Bounds on the inversion barrier of the methyl anion

CH₃⁻ has three equal bonds from C, spaced evenly about the z axis at the polar angle ∠HCz, one of them in the yz plane. The geometries, and the symmetries whose lowest states are wanted, are (each labelled in its own group):
∠HCz | C–H | state | configuration
62° | 1.14 Å | ¹A′ in Cs | 2a₁² 1e⁴ 3a₁²
80° | 1.10 Å | ¹A′ in Cs | 2a₁² 1e⁴ 3a₁²
90° | 1.10 Å | ¹A₁ in C₂v | 2a₁² 3a₁² 1b₁² 1b₂²

At each geometry Ĥ is the Coulomb Hamiltonian of 8 electrons (2 more are frozen) in 7 orbitals: the highest occupied orbitals of restricted Hartree–Fock in aug-cc-pVDZ, and the virtual combinations that complete the STO-3G space by largest overlap. Its rounded integrals define a finite-basis problem, not the continuum one. Bound the energy differences, in mEh, from k Lanczos steps on each Hartree–Fock (HF) determinant. Bounds are rounded outwards. Widths are taken from the printed bounds; other table entries, intermediate steps and diagnostics use unrounded values.

As exceptions, Ritz differences, bounds on differences and percentages based on them come from bounds that are already rounded. The percentage after “at least” is rounded down.

Count each spectrum from its own HF energy (−39.508 Eh at 62°), so that the first Lanczos element is a₁ = 0. Later diagonal elements are a_k, and off-diagonal ones b_k. β is the second level rounded down, proved by an untimed Cholesky factorization of the whole matrix with its lowest state lifted. Percentages are the largest uncertified weights of excitations.
∠HCz | HF energy | states | second level | β | largest part of b₁² | b₁ | a₂ | b₂
62° | 0 | 260 | 93% 3a₁ → 2e | 501 | 37% 1e² → 2e² | 308.56 | 1772.88 | 547.40
80° | −0.89265 | 260 | 95% 3a₁ → 4a₁ | 491 | 37% 1e² → 2e² | 304.47 | 1860.99 | 506.81
90° | 1.61243 | 152 | 91% 3a₁ → 4a₁ | 739 | 18% 2a₁ 3a₁ → 4a₁ 5a₁ | 304.49 | 1866.23 | 502.70

The lowest Ritz value U is an upper bound, and Temple's U − σ²/(β − U) a lower one. Lehmann's, the best from the same moments, is the lowest level after adding the diagonal element that makes β an eigenvalue. Take k = 2. At 62°, U = 1772.88/2 − √(1772.88²/4 + 308.56²) ≈ −52.17, with the residual σ = 547.40×52.17/√(308.56² + 52.17²) = 91.26, so Temple gives −52.17 − 91.26²/553.17 ≈ −67.3. Lehmann's extra element is 501 + 547.40²/(1772.88 − 501 + 308.56²/501) = 706.0, which gives −65.7. At 90°, U = 1866.23/2 − √(1866.23²/4 + 304.49²) ≈ −48.42, with the residual σ = 502.70×48.42/√(304.49² + 48.42²) = 78.95, so Temple gives −48.42 − 78.95²/787.42 ≈ −56.4. Lehmann's extra element is 739 + 502.70²/(1866.23 − 739 + 304.49²/739) = 940.7, which gives −55.6.

To enclose the difference between 90° and 62° (uncertified, 6.475), start from that of the HF energies, add a bound on the first one's correlation energy, and subtract the opposite bound on the second's. The correlation energies shown use Lehmann's bound:
k | ms | correlation, 62° | correlation, 90° | Ritz difference (no bound) | Temple | Lehmann | width/difference
1 | 0.5 | [−190.1, 0] | [−125.5, 0] | 1.6 | [−123.9, 191.8] | [−123.9, 191.8] | 49
2 | 0.8 | [−65.7, −52.1] | [−55.6, −48.4] | 5.3 | [−2.7, 20.6] | [−1.9, 19.0] | 3.2
3 | 1 | [−57.1, −55.3] | [−51.47, −50.64] | 6.27 | [5.28, 8.48] | [5.44, 8.08] | 0.41
4 | 1 | [−56.02, −55.76] | [−51.025, −50.933] | 6.44 | [6.328, 6.760] | [6.347, 6.700] | 0.055
6 | 2 | [−55.829, −55.822] | [−50.965, −50.961] | 6.47 | [6.468, 6.484] | [6.469, 6.481] | 0.0019

Against the uncertified −55.826 and −50.9633, the printed upper bounds at k = 4 are off by 0.066 and 0.0303, which cancel to 0.0357 in their difference. In the enclosure they add, along with Lehmann's 0.194 and 0.0617, to 0.352 before its own rounding. The first row to prove that 90° lies above 62° is k = 3. Correlation within this space raises the difference by at least 301%.

∠HCz | largest weights (uncertified) | correlation, k = 6 | above 62° | kJ/mol | CCSD(T), kJ/mol
62° | 97% RHF and 1.4% 1e² → 2e² | [−55.829, −55.822] | 0 | 0 | 0
80° | 97% RHF and 1.1% 1e² → 2e² | [−51.149, −51.145] | [3.780, 3.792] | [9.92, 9.96] | 1.5
90° | 97% RHF | [−50.965, −50.961] | [6.469, 6.481] | [16.98, 17.02] | 6.9

No other symmetry of the same spin in this space falls below these bounds. So in this model any path from 62° through the 90° geometry climbs at least 16.98 kJ/mol; other paths are not bounded. The last column, uncertified, correlates the valence electrons in all of aug-cc-pVDZ. It puts 90° 59% below the middle of its interval, an effect of the small space that the bounds do not cover.